Lower bounds from spin-reflection positivity for a C₁₂H₁₂ hydrocarbon with one square in the extended Hubbard model

The molecule is C₁₂H₁₂, with the SMILES C=CC(C=C)=C(C=C)C1=CC=C1. Its 12 carbons, numbered in that order, have one π orbital each, and the 12 bonds are 1–2–3–4–5, 6–7–8, 9–10–11–12, 3–6, 6–9 and 9–12. The Hamiltonian is H = −t Σ hᵢⱼ + U Σ nᵢ↑nᵢ↓ + V Σ (nᵢ − 1)(nⱼ − 1), where hᵢⱼ = Σσ (c†ᵢσ cⱼσ + h.c.) hops along a bond. Here t = 1, U = 4 and V = 1.5 on the bonds, so energies are in units of t.

E(M) is the lowest energy of this finite lattice model with 12 π electrons and Sᶻ = M, that is, with total spin at least M. We certify these energies and the spin gap.

Bounds are rounded outwards (lower ones down, upper ones up), unless marked ≈. Differences and percentages come from the printed numbers, and errors marked < are rounded up.

Atoms 1, 3, 5, 7, 9 and 11 form one sublattice, against six in the other, and we start from half the difference, M = 0. Exchange particles and holes for the down spins, with a sign on one sublattice. A state becomes a 924×924 matrix W, indexed by the occupations a of six up electrons and b of six down holes. H acts as L(W) = TW + WT + D∘W, where T is the spinless hopping, ∘ multiplies entries, and D(a, b) = ½Σᵢⱼ Vᵢⱼ(aᵢ − bᵢ)(aⱼ − bⱼ) with Vᵢᵢ = 4. Moving one electron from atom 1 to 2 costs D = 4 − 1.5 = 2.5. The matrix V has no eigenvalue below 0.50, so the cross term −a·Vb is minus a Gram matrix.

Replacing a Hermitian W by |W| can't raise that term and changes no other, so some lowest state has W₀ ⪰ 0 (Lieb). If W ≻ 0 and L(W) ⪰ eW, then E(0) tr(W₀W) = tr(W₀L(W)) ≥ e tr(W₀W). This matrix form of Barta's bound needs only 924×924 factorizations for 853,776 amplitudes. The Hückel levels are ±2.332, ±1.869, ±1.331, ±1, ±0.545 and 0 (twice). W = 1 has L(W) = 2T, so the lowest six give e ≈ 2×(−7.077) = −14.154. The best determinant found gives −7.37709 and a converged Lanczos vector −8.45508. Errors below are measured from the latter, as shares of the correlation energy between the two, 1.07799.

The matrix exp(−βT) is a projected spin-density-wave state, and multiplying its entries by exp(−gD), a Jastrow factor, keeps it positive. With tr W² = 1 and δ = 10⁻⁷ added to the diagonal, the largest e and the Rayleigh quotient bracket E(0) (a dash is below −100):

β | g = 0 | g = 0.05 | g = 0.1 | g = 0.2 | g = 0.3
0.3 | [−10.6, −5.7] | [−10.8, −5.3] | [−11.1, −4.8] | [−11.7, −4.0] | [−12.2, −3.2]
0.5 | [−11.0, −7.1] | [−9.8, −6.9] | [−10.0, −6.6] | [−10.7, −5.7] | [−11.3, −4.8]
0.7 | [−28, −7.59] | [−12.2, −7.65] | [−9.35, −7.51] | [−10.1, −6.8] | [−10.8, −6.0]
1.5 | [–, −6.9] | [−50, −7.70] | [−23, −8.09] | [−9.8, −8.21] | [−10.4, −7.73]
3 | [–, −6.4] | [−67, −7.3] | [−33, −7.87] | [−14.8, −8.28] | [−11.7, −8.03]
10 | [–, −6.2] | [−78, −7.1] | [−74, −7.72] | [−85, −8.19] | [−93, −8.00]

The best lower bound here, at β = 0.7 and g = 0.1, errs by 83%, and the best upper bound, at β = 3 and g = 0.2, by 16%. The latter state's own lower bound is worse than that of W = 1. Lanczos vectors grown from W = 1 needn't be positive, so δ is tuned for their lower bounds.

steps | least eigenvalue of W | δ | E(0) ≥ | error | E(0) ≤ | error
4 | −0.02 | 0.1 | −11.10 | 245% | −6.974 | 137%
8 | −0.01 | 0.1 | −9.84 | 128% | −8.214 | 22%
12 | −0.01 | 0.3 | −11.55 | 287% | −8.424 | 2.9%
16 | −0.002 | 0.03 | −11.11 | 246% | −8.4514 | 0.34%
24 | −4×10⁻⁵ | 0.001 | −9.19 | 68% | −8.45502 | 0.0056%
32 | −5×10⁻⁶ | 10⁻⁴ | −8.63 | 16% | −8.45508 | <0.0010%

After 92 Lanczos steps, W's eigenvalues begin 0.582, 0.582, 0.189, 0.189 and 0.153, and two of the 924 are below 10⁻⁷. With δ = 10⁻⁹ it proves −8.45509 ≤ E(0) ≤ −8.45508, in 11 s. Other sectors go the same way.

M | size of W | free electrons | E(M) ≥ | E(M) ≤ | E(M) − E(M − 1)
0 | 924 | −14.154 | −8.4551 | −8.4550 | –
1 | 792 | −14.154 | −8.2857 | −8.2856 | [0.1693, 0.1695]
2 | 495 | −13.064 | −7.5675 | −7.5674 | [0.7181, 0.7183]
3 | 220 | −11.064 | −6.3824 | −6.3823 | [1.1850, 1.1852]
4 | 66 | −8.402 | −4.8323 | −4.8322 | [1.5500, 1.5502]
5 | 12 | −4.664 | −2.6232 | −2.6231 | [2.2090, 2.2092]
6 | 1 | 0.000 | 0.0000 | 0.0000 | [2.6231, 2.6232]

So the ground state is a singlet, and the lowest state of higher spin is 0.1693 to 0.1695 above it, against 0.000 for free electrons.